Bounds on ground-state properties from bounds on energies

Example 1: ScOCl with its Sc–O bond stretched to 3.45 Å (singlet), in the valence orbitals of 6-31G

ScOCl, linear at the metal, with its Sc–O bond stretched from 1.62 to 3.45 Å. Its nuclei are fixed at these points, in Å:
Sc 0 0 0.239
O 0 0 3.689
Cl 0 0 −2.031
We keep 16 electrons in 14 localized RHF/6-31G valence orbitals, freeze 30 core electrons and leave out everything beyond the span of the intrinsic atomic orbitals (built on a minimal ANO-RCC basis, with no 4p shell on Sc). Filled in Hartree–Fock: 1 = s(Sc), 2 = σ(Sc–Cl), 3 = s(O), 4 = px(O), 5 = py(O), 6 = sp(Cl), 7 = px(Cl), 8 = py(Cl). Empty: 9 = dxy(Sc), 10 = dx²−y²(Sc), 11 = dyz(Sc), 12 = dxz(Sc), 13 = σ*(Sc–Cl), 14 = pz(O).

H is the Hamiltonian in these orbitals, defined by its integrals rounded to doubles, and E₀ is its lowest singlet energy, in this finite basis and not the continuum. Energies are in millihartree, measured from the Hartree–Fock energy, rounded to −1293.86839 hartree. Hartree–Fock means the solution that our iterations reach, which need not be the lowest. Bounds are proved, rounding errors included, and other numbers are only computed. The bounds are rounded outwards, and the windows between them come from the printed numbers. A solve can stop short of its optimum, usually by under 0.1 millihartree, so two solves of the same program can differ slightly.

A lower bound L comes from a semidefinite program that writes H − L as a sum of squares, plus terms that vanish at this electron number and spin. The P, Q and G conditions supply the squares O†O in which O is a sum of terms a_p a_q (P), of terms a†_p a†_q (Q), or of terms a†_p a_q and a constant (G). The T2′ condition supplies (C + u)†(C + u) + (C + v)(C + v)†, whose three-body parts cancel. Here C is a sum of cubic terms a†_p a_q a_r, and u and v are sums of single annihilators. We use the doublet part of T2′, in which C has spin ½ and is a sum of terms E_pq a_r, where E_pq = a†_p↑ a_q↑ + a†_p↓ a_q↓. The dual program minimizes the energy over one- and two-electron density matrices that give the vanishing terms a zero mean and no allowed square a negative one. No real state need have these relaxed density matrices.

An upper bound comes from a trial state, for which we try two or more choices of orbitals and starting point, suggested by a rough solve with T2′, and keep the most promising. Apart from the bound, we compute the state's second-order perturbation correction, from a random sample of its terms if there are too many to sum. After the rough solve, each solve starts near the trial state's density matrices or from an earlier solution, so a relaxed value that hardly affects the lower bound can stay too close to the trial state's.

A selected-CI trial state of about 20,000 determinants in natural orbitals gives E₀ ≤ −145.73, and second-order perturbation theory would lower its energy by less than 0.01. P, Q and G give E₀ ≥ −166.70, so the window between the bounds is 20.97 wide. Adding T2′ gives E₀ ≥ −160.40, a window of 14.67.

To bound the mean of an observable A, let E(λ) be the lowest singlet energy of H + λ(A − m), where m is the trial state's mean, rounded. Every lowest singlet of H has E(λ) ≤ E₀ + λ(⟨A⟩ − m), and E₀ ≤ U = −145.73. So a lower bound L on E(λ) gives ⟨A⟩ ≥ m − (U − L)/λ if λ > 0, and ⟨A⟩ ≤ m + (U − L)/|λ| if λ < 0.

If the window is W at λ = 0 and L falls by χλ²/2, the best |λ| is √(2W/χ), which bounds ⟨A⟩ to within √(2Wχ). We estimate χ as 2σ²/Δ, where σ² is the squared norm of (A − m)ψ and Δ is its mean excitation energy, both within the determinants of the trial state ψ. Each solve also gives the relaxed mean of A, and so that of H itself, which is L − λ(relaxed mean of A − m). At the best λ this equals U. So we raise |λ| if it lies below U, and lower |λ| if it lies above. For each sign we stop when it is near U, when the relaxed mean of A is nearly at the end of its range, or after four tries.

Observable 1 is the product S·S′ of the spins in the orbitals (σ(Sc–Cl) ± σ*(Sc–Cl))/√2, which lie mostly at the bond's two ends. Its mean is −0.375 in Hartree–Fock and m = −0.362 in the trial state. The relaxed density matrices give −0.379 with P, Q and G, and −0.378 with T2′. Here σ² = 0.14 and Δ = 1500, so χ ≈ 1.9×10⁻⁴.

With P, Q and G, W ≈ 21, so we start at |λ| = 470 and expect ±0.089.
λ | relaxed mean of A | E(λ) ≥ | ⟨A⟩ | relaxed mean of H − U
470 | −0.491 | −203.21 | ≥ m − 57.48/470 ≥ −0.485 | 3
−470 | −0.013 | −263.63 | ≤ m + 117.90/470 ≤ −0.111 | 46
−250 | −0.046 | −189.87 | ≤ m + 44.14/250 ≤ −0.185 | 35
−150 | −0.315 | −168.51 | ≤ m + 22.78/150 ≤ −0.210 | −16
−200 | −0.108 | −175.18 | ≤ m + 29.45/200 ≤ −0.214 | 21
So −0.485 ≤ ⟨A⟩ ≤ −0.214.

With T2′, W ≈ 15, so we start at |λ| = 400 and expect ±0.075.
λ | relaxed mean of A | E(λ) ≥ | ⟨A⟩ | relaxed mean of H − U
400 | −0.464 | −184.90 | ≥ m − 39.17/400 ≥ −0.460 | 2
−400 | −0.016 | −231.69 | ≤ m + 85.96/400 ≤ −0.147 | 52
−180 | −0.286 | −162.85 | ≤ m + 17.12/180 ≤ −0.266 | −3
−210 | −0.074 | −168.72 | ≤ m + 22.99/210 ≤ −0.252 | 37
−190 | −0.208 | −164.02 | ≤ m + 18.29/190 ≤ −0.265 | 11
So −0.460 ≤ ⟨A⟩ ≤ −0.266.

Observable 2 is the number of electrons in the orbitals that Hartree–Fock leaves empty. Its mean is 0.000 in Hartree–Fock and m = 1.972 in the trial state. The relaxed density matrices give 2.035 with P, Q and G, and 2.001 with T2′. Here σ² = 0.17 and Δ = 560, so χ ≈ 6.1×10⁻⁴.

With P, Q and G, W ≈ 21, so we start at |λ| = 260 and expect ±0.16.
λ | relaxed mean of A | E(λ) ≥ | ⟨A⟩ | relaxed mean of H − U
260 | 0.047 | −539.55 | ≥ m − 393.82/260 ≥ 0.457 | 107
96 | 0.331 | −234.37 | ≥ m − 88.64/96 ≥ 1.048 | 69
43 | 1.775 | −168.89 | ≥ m − 23.16/43 ≥ 1.433 | −15
62 | 0.740 | −184.45 | ≥ m − 38.72/62 ≥ 1.347 | 38
−260 | 3.837 | −536.09 | ≤ m + 390.36/260 ≤ 3.474 | 95
−100 | 3.504 | −263.92 | ≤ m + 118.19/100 ≤ 3.154 | 35
−58 | 2.891 | −211.86 | ≤ m + 66.13/58 ≤ 3.113 | −13
−76 | 3.103 | −229.58 | ≤ m + 83.85/76 ≤ 3.076 | 2
So 1.433 ≤ ⟨A⟩ ≤ 3.076.

With T2′, W ≈ 15, so we start at |λ| = 220 and expect ±0.14.
λ | relaxed mean of A | E(λ) ≥ | ⟨A⟩ | relaxed mean of H − U
220 | 0.046 | −460.60 | ≥ m − 314.87/220 ≥ 0.540 | 109
69 | 0.697 | −187.93 | ≥ m − 42.20/69 ≥ 1.360 | 46
32 | 1.877 | −162.00 | ≥ m − 16.27/32 ≥ 1.463 | −13
52 | 1.047 | −168.72 | ≥ m − 22.99/52 ≥ 1.529 | 25
−220 | 3.755 | −461.79 | ≤ m + 316.06/220 ≤ 3.409 | 76
−82 | 3.390 | −234.85 | ≤ m + 89.12/82 ≤ 3.059 | 27
−47 | 2.877 | −199.26 | ≤ m + 53.53/47 ≤ 3.111 | −11
−65 | 2.916 | −215.89 | ≤ m + 70.16/65 ≤ 3.052 | −9
So 1.529 ≤ ⟨A⟩ ≤ 3.052.

Observable 3 is the bond order, half the occupation of σ(Sc–Cl) minus half that of σ*(Sc–Cl). Its mean is 1.000 in Hartree–Fock and m = 0.957 in the trial state. The relaxed density matrices give 0.967 with P, Q and G, and 0.973 with T2′. Here σ² = 0.025 and Δ = 570, so χ ≈ 8.8×10⁻⁵.

With P, Q and G, W ≈ 21, so we start at |λ| = 690 and expect ±0.061.
λ | relaxed mean of A | E(λ) ≥ | ⟨A⟩ | relaxed mean of H − U
690 | −0.391 | −598.19 | ≥ m − 452.46/690 ≥ 0.301 | 478
120 | 0.913 | −167.27 | ≥ m − 21.54/120 ≥ 0.777 | −16
210 | 0.544 | −195.56 | ≥ m − 49.83/210 ≥ 0.719 | 37
170 | 0.575 | −179.58 | ≥ m − 33.85/170 ≥ 0.757 | 31
−690 | 0.993 | −186.06 | ≤ m + 40.33/690 ≤ 1.016 | −15
−1500 | 0.997 | −217.02 | ≤ m + 71.29/1500 ≤ 1.005 | −11
−2300 | 0.9982 | −249.51 | ≤ m + 103.78/2300 ≤ 1.003 | −9
So 0.777 ≤ ⟨A⟩ ≤ 1.003. The upper end is no news, as A ≤ 1 in any state.

With T2′, W ≈ 15, so we start at |λ| = 580 and expect ±0.051.
λ | relaxed mean of A | E(λ) ≥ | ⟨A⟩ | relaxed mean of H − U
580 | −0.330 | −446.72 | ≥ m − 300.99/580 ≥ 0.438 | 445
88 | 0.956 | −159.63 | ≥ m − 13.90/88 ≥ 0.799 | −14
210 | 0.536 | −187.67 | ≥ m − 41.94/210 ≥ 0.757 | 46
160 | 0.571 | −167.31 | ≥ m − 21.58/160 ≥ 0.822 | 40
−580 | 0.993 | −177.63 | ≤ m + 31.90/580 ≤ 1.012 | −11
−1300 | 0.997 | −205.04 | ≤ m + 59.31/1300 ≤ 1.003 | −7
−2000 | 0.9981 | −233.45 | ≤ m + 87.72/2000 ≤ 1.001 | −6
So 0.822 ≤ ⟨A⟩ ≤ 1.001. The upper end is no news, as A ≤ 1 in any state.

Observable 4 is the occupation of s(Sc). Its mean is 2.000 in Hartree–Fock and m = 1.055 in the trial state. The relaxed density matrices give 0.986 with P, Q and G, and 0.981 with T2′. Here σ² = 0.16 and Δ = 480, so χ ≈ 6.7×10⁻⁴.

With P, Q and G, W ≈ 21, so we start at |λ| = 250 and expect ±0.17.
λ | relaxed mean of A | E(λ) ≥ | ⟨A⟩ | relaxed mean of H − U
250 | 0.057 | −351.13 | ≥ m − 205.40/250 ≥ 0.233 | 44
130 | 0.136 | −234.27 | ≥ m − 88.54/130 ≥ 0.373 | 31
79 | 0.222 | −189.11 | ≥ m − 43.38/79 ≥ 0.505 | 22
53 | 0.833 | −173.36 | ≥ m − 27.63/53 ≥ 0.533 | −16
−250 | 1.968 | −291.03 | ≤ m + 145.30/250 ≤ 1.637 | 83
−100 | 1.368 | −172.25 | ≤ m + 26.52/100 ≤ 1.321 | 5
So 0.533 ≤ ⟨A⟩ ≤ 1.321.

With T2′, W ≈ 15, so we start at |λ| = 210 and expect ±0.14.
λ | relaxed mean of A | E(λ) ≥ | ⟨A⟩ | relaxed mean of H − U
210 | 0.065 | −309.66 | ≥ m − 163.93/210 ≥ 0.274 | 44
99 | 0.157 | −203.51 | ≥ m − 57.78/99 ≥ 0.471 | 31
54 | 0.808 | −167.61 | ≥ m − 21.88/54 ≥ 0.649 | −9
71 | 0.208 | −178.89 | ≥ m − 33.16/71 ≥ 0.587 | 27
−210 | 1.975 | −250.06 | ≤ m + 104.33/210 ≤ 1.552 | 89
−73 | 1.159 | −160.27 | ≤ m + 14.54/73 ≤ 1.255 | −7
−96 | 1.326 | −164.00 | ≤ m + 18.27/96 ≤ 1.246 | 8
−87 | 1.215 | −162.19 | ≤ m + 16.46/87 ≤ 1.245 | −3
So 0.649 ≤ ⟨A⟩ ≤ 1.245.

Observable 5 is the kinetic energy of the electrons that aren't frozen, in hartree. Its mean is 37.272 in Hartree–Fock and m = 38.801 in the trial state. The relaxed density matrices give 38.941 with P, Q and G, and 38.945 with T2′. Here σ² = 1.8 and Δ = 850, so χ ≈ 0.0042.

With P, Q and G, W ≈ 21, so we start at |λ| = 100 and expect ±0.42.
λ | relaxed mean of A | E(λ) ≥ | ⟨A⟩ | relaxed mean of H − U
100 | 36.535 | −262.52 | ≥ m − 116.79/100 ≥ 37.633 | 110
37 | 38.489 | −168.78 | ≥ m − 23.05/37 ≥ 38.178 | −12
50 | 38.182 | −174.84 | ≥ m − 29.11/50 ≥ 38.218 | 2
−100 | 41.271 | −327.67 | ≤ m + 181.94/100 ≤ 40.621 | 65
−46 | 40.773 | −205.34 | ≤ m + 59.61/46 ≤ 40.097 | 31
−28 | 39.666 | −178.23 | ≤ m + 32.50/28 ≤ 39.962 | −8
−33 | 39.931 | −183.16 | ≤ m + 37.43/33 ≤ 39.936 | 0
So 38.218 ≤ ⟨A⟩ ≤ 39.936.

With T2′, W ≈ 15, so we start at |λ| = 85 and expect ±0.35.
λ | relaxed mean of A | E(λ) ≥ | ⟨A⟩ | relaxed mean of H − U
85 | 36.564 | −224.66 | ≥ m − 78.93/85 ≥ 37.872 | 111
26 | 38.660 | −160.34 | ≥ m − 14.61/26 ≥ 38.239 | −11
42 | 38.438 | −164.02 | ≥ m − 18.29/42 ≥ 38.365 | −3
48 | 38.313 | −166.48 | ≥ m − 20.75/48 ≥ 38.368 | 3
−85 | 41.182 | −290.44 | ≤ m + 144.71/85 ≤ 40.504 | 58
−36 | 40.553 | −183.73 | ≤ m + 38.00/36 ≤ 39.857 | 25
−21 | 39.507 | −168.32 | ≤ m + 22.59/21 ≤ 39.877 | −8
−27 | 39.696 | −173.18 | ≤ m + 27.45/27 ≤ 39.818 | −3
So 38.368 ≤ ⟨A⟩ ≤ 39.818.

Example 2: vinyl fluoride with its C2–H6 bond stretched to 2.25 Å, in the valence orbitals of 6-31G

The definitions and methods carry over from above, with every symbol now referring to this example.

Vinyl fluoride (C₂H₃F, SMILES C=CF, with its heavy atoms numbered from the left), with its C2–H6 bond stretched from 1.08 to 2.25 Å. Its nuclei are fixed at these points, in Å:
C1 0.243 −1.18 0
C2 −0.386 −0.026 0
F 0.273 1.143 0
H4 −0.307 −2.101 0
H5 1.317 −1.233 0
H6 −2.615 0.283 0
We keep 18 electrons in 15 localized RHF/6-31G valence orbitals, freeze 6 core electrons and leave out everything beyond the span of the intrinsic atomic orbitals (built on a minimal ANO-RCC basis). Filled in Hartree–Fock: 1 = σ(C1–C2), 2 = πz(C1–C2), 3 = σ(C1–H4), 4 = σ(C1–H5), 5 = σ(C2–F), 6 = σ(C2–H6), 7 = s(F), 8 = pz(F), 9 = p(F). Empty: 10 = σ*(C1–C2), 11 = πz*(C1–C2), 12 = σ*(C1–H4), 13 = σ*(C1–H5), 14 = σ*(C2–F), 15 = σ*(C2–H6).

Energies are in millihartree, measured from the Hartree–Fock energy, rounded to −176.61599 hartree.

A selected-CI trial state of about 500,000 determinants in localized orbitals gives E₀ ≤ −220.76, and second-order perturbation theory would lower its energy by 0.03. P, Q and G give E₀ ≥ −271.11, so the window between the bounds is 50.35 wide. Adding T2′ gives E₀ ≥ −222.65, a window of 1.89.

Every lowest singlet of H has E(λ) ≤ E₀ + λ(⟨A⟩ − m), and E₀ ≤ U = −220.76.

Observable 1 is the dipole moment along x, in atomic units, with the nuclei and any core included. Its mean is 0.001 in Hartree–Fock and m = 0.067 in the trial state. The relaxed density matrices give 0.119 with P, Q and G, and 0.070 with T2′. Here σ² = 6.0 and Δ = 650, so χ ≈ 0.018.

With P, Q and G, W ≈ 50, so we start at |λ| = 75 and expect ±1.3.
λ | relaxed mean of A | E(λ) ≥ | ⟨A⟩ | relaxed mean of H − U
75 | −2.242 | −343.81 | ≥ m − 123.05/75 ≥ −1.574 | 50
51 | −1.245 | −300.89 | ≥ m − 80.13/51 ≥ −1.505 | −13
57 | −1.467 | −309.43 | ≥ m − 88.67/57 ≥ −1.489 | −1
−75 | 2.958 | −363.02 | ≤ m + 142.26/75 ≤ 1.964 | 75
−45 | 1.438 | −300.42 | ≤ m + 79.66/45 ≤ 1.838 | −18
−53 | 1.783 | −312.75 | ≤ m + 91.99/53 ≤ 1.803 | −1
So −1.489 ≤ ⟨A⟩ ≤ 1.803.

With T2′, W ≈ 1.9, so we start at |λ| = 15 and expect ±0.26.
λ | relaxed mean of A | E(λ) ≥ | ⟨A⟩ | relaxed mean of H − U
15 | −0.277 | −225.22 | ≥ m − 4.46/15 ≥ −0.231 | 0.7
13 | −0.232 | −224.57 | ≥ m − 3.81/13 ≥ −0.227 | 0.1
−15 | 0.437 | −225.40 | ≤ m + 4.64/15 ≤ 0.377 | 0.9
−12 | 0.362 | −224.40 | ≤ m + 3.64/12 ≤ 0.371 | −0.1
So −0.227 ≤ ⟨A⟩ ≤ 0.371.

Observable 2 is the ionic weight, the sum of n↑n↓ over the orbitals (πz(C1–C2) ± πz*(C1–C2))/√2, which lie mostly at the bond's two ends. Its mean is 0.500 in Hartree–Fock and m = 0.335 in the trial state. The relaxed density matrices give 0.329 with P, Q and G, and 0.333 with T2′. Here σ² = 0.23 and Δ = 710, so χ ≈ 6.5×10⁻⁴.

With P, Q and G, W ≈ 50, so we start at |λ| = 390 and expect ±0.25.
λ | relaxed mean of A | E(λ) ≥ | ⟨A⟩ | relaxed mean of H − U
390 | 0.121 | −322.31 | ≥ m − 101.55/390 ≥ 0.074 | −18
500 | 0.088 | −347.75 | ≥ m − 126.99/500 ≥ 0.081 | −3
−390 | 0.770 | −351.98 | ≤ m + 131.22/390 ≤ 0.672 | 38
−280 | 0.624 | −313.01 | ≤ m + 92.25/280 ≤ 0.665 | −11
−310 | 0.656 | −322.11 | ≤ m + 101.35/310 ≤ 0.662 | −2
So 0.081 ≤ ⟨A⟩ ≤ 0.662.

With T2′, W ≈ 1.9, so we start at |λ| = 76 and expect ±0.050.
λ | relaxed mean of A | E(λ) ≥ | ⟨A⟩ | relaxed mean of H − U
76 | 0.285 | −224.68 | ≥ m − 3.92/76 ≥ 0.283 | −0.1
−76 | 0.389 | −224.57 | ≤ m + 3.81/76 ≤ 0.386 | 0.3
So 0.283 ≤ ⟨A⟩ ≤ 0.386.

Observable 3 is the net charge of C2, from intrinsic atomic orbitals (built on a minimal ANO-RCC basis), with any outer orbital counted on its own atom. Its mean is 0.247 in Hartree–Fock and m = 0.228 in the trial state. The relaxed density matrices give 0.215 with P, Q and G, and 0.227 with T2′. Here σ² = 1.1 and Δ = 1200, so χ ≈ 0.0018.

With P, Q and G, W ≈ 50, so we start at |λ| = 240 and expect ±0.42.
λ | relaxed mean of A | E(λ) ≥ | ⟨A⟩ | relaxed mean of H − U
240 | −0.324 | −338.26 | ≥ m − 117.50/240 ≥ −0.262 | 15
210 | −0.255 | −322.71 | ≥ m − 101.95/210 ≥ −0.258 | −1
−240 | 0.747 | −331.32 | ≤ m + 110.56/240 ≤ 0.689 | 14
−210 | 0.679 | −316.73 | ≤ m + 95.97/210 ≤ 0.685 | −1
So −0.258 ≤ ⟨A⟩ ≤ 0.685.

With T2′, W ≈ 1.9, so we start at |λ| = 46 and expect ±0.083.
λ | relaxed mean of A | E(λ) ≥ | ⟨A⟩ | relaxed mean of H − U
46 | 0.125 | −225.04 | ≥ m − 4.28/46 ≥ 0.134 | 0.5
−46 | 0.329 | −224.95 | ≤ m + 4.19/46 ≤ 0.320 | 0.5
So 0.134 ≤ ⟨A⟩ ≤ 0.320.

Observable 4 is the occupation of σ*(C2–F). Its mean is 0.000 in Hartree–Fock and m = 0.030 in the trial state. The relaxed density matrices give 0.039 with P, Q and G, and 0.031 with T2′. Here σ² = 0.046 and Δ = 1900, so χ ≈ 4.8×10⁻⁵.

With P, Q and G, W ≈ 50, so we start at |λ| = 1400 and expect ±0.069.
λ | relaxed mean of A | E(λ) ≥ | ⟨A⟩ | relaxed mean of H − U
1400 | 0.010 | −286.64 | ≥ m − 65.88/1400 ≥ −0.018 | −38
3000 | 0.004 | −324.41 | ≥ m − 103.65/3000 ≥ −0.005 | −26
4500 | 0.002 | −364.54 | ≥ m − 143.78/4500 ≥ −0.002 | −18
5900 | 0.0017 | −403.69 | ≥ m − 182.93/5900 ≥ −0.002 | −16
−1400 | 1.975 | −1982.76 | ≤ m + 1762.00/1400 ≤ 1.289 | 961
−270 | 0.083 | −277.86 | ≤ m + 57.10/270 ≤ 0.242 | −43
−510 | 1.005 | −356.71 | ≤ m + 135.95/510 ≤ 0.297 | 361
−360 | 0.153 | −285.11 | ≤ m + 64.35/360 ≤ 0.209 | −20
So −0.002 ≤ ⟨A⟩ ≤ 0.209. The lower end is no news, as A ≥ 0 in any state.

With T2′, W ≈ 1.9, so we start at |λ| = 280 and expect ±0.014.
λ | relaxed mean of A | E(λ) ≥ | ⟨A⟩ | relaxed mean of H − U
280 | 0.0202 | −224.04 | ≥ m − 3.28/280 ≥ 0.018 | −0.5
340 | 0.0186 | −224.67 | ≥ m − 3.91/340 ≥ 0.018 | 0.0
−280 | 0.0603 | −226.32 | ≤ m + 5.56/280 ≤ 0.050 | 2.9
−170 | 0.045 | −223.92 | ≤ m + 3.16/170 ≤ 0.049 | −0.6
−200 | 0.0481 | −224.41 | ≤ m + 3.65/200 ≤ 0.049 | 0.0
So 0.018 ≤ ⟨A⟩ ≤ 0.049.

Observable 5 is the bond order, half the occupation of σ(C1–H4) minus half that of σ*(C1–H4). Its mean is 1.000 in Hartree–Fock and m = 0.978 in the trial state. The relaxed density matrices give 0.969 with P, Q and G, and 0.977 with T2′. Here σ² = 0.036 and Δ = 1800, so χ ≈ 4.0×10⁻⁵.

With P, Q and G, W ≈ 50, so we start at |λ| = 1600 and expect ±0.063.
λ | relaxed mean of A | E(λ) ≥ | ⟨A⟩ | relaxed mean of H − U
1600 | −0.925 | −1730.51 | ≥ m − 1509.75/1600 ≥ 0.034 | 1535
240 | 0.949 | −275.31 | ≥ m − 54.55/240 ≥ 0.750 | −48
570 | 0.825 | −298.36 | ≥ m − 77.60/570 ≥ 0.841 | 10
−1600 | 0.993 | −283.29 | ≤ m + 62.53/1600 ≤ 1.018 | −39
−3500 | 0.997 | −316.81 | ≤ m + 96.05/3500 ≤ 1.006 | −30
−5600 | 0.9986 | −358.84 | ≤ m + 138.08/5600 ≤ 1.003 | −23
So 0.841 ≤ ⟨A⟩ ≤ 1.003. The upper end is no news, as A ≤ 1 in any state.

With T2′, W ≈ 1.9, so we start at |λ| = 310 and expect ±0.012.
λ | relaxed mean of A | E(λ) ≥ | ⟨A⟩ | relaxed mean of H − U
310 | 0.9501 | −226.25 | ≥ m − 5.49/310 ≥ 0.960 | 3.2
180 | 0.966 | −223.74 | ≥ m − 2.98/180 ≥ 0.961 | −0.8
220 | 0.9619 | −224.30 | ≥ m − 3.54/220 ≥ 0.961 | 0.0
−310 | 0.9863 | −224.00 | ≤ m + 3.24/310 ≤ 0.989 | −0.7
−390 | 0.9877 | −224.72 | ≤ m + 3.96/390 ≤ 0.989 | −0.2
So 0.961 ≤ ⟨A⟩ ≤ 0.989.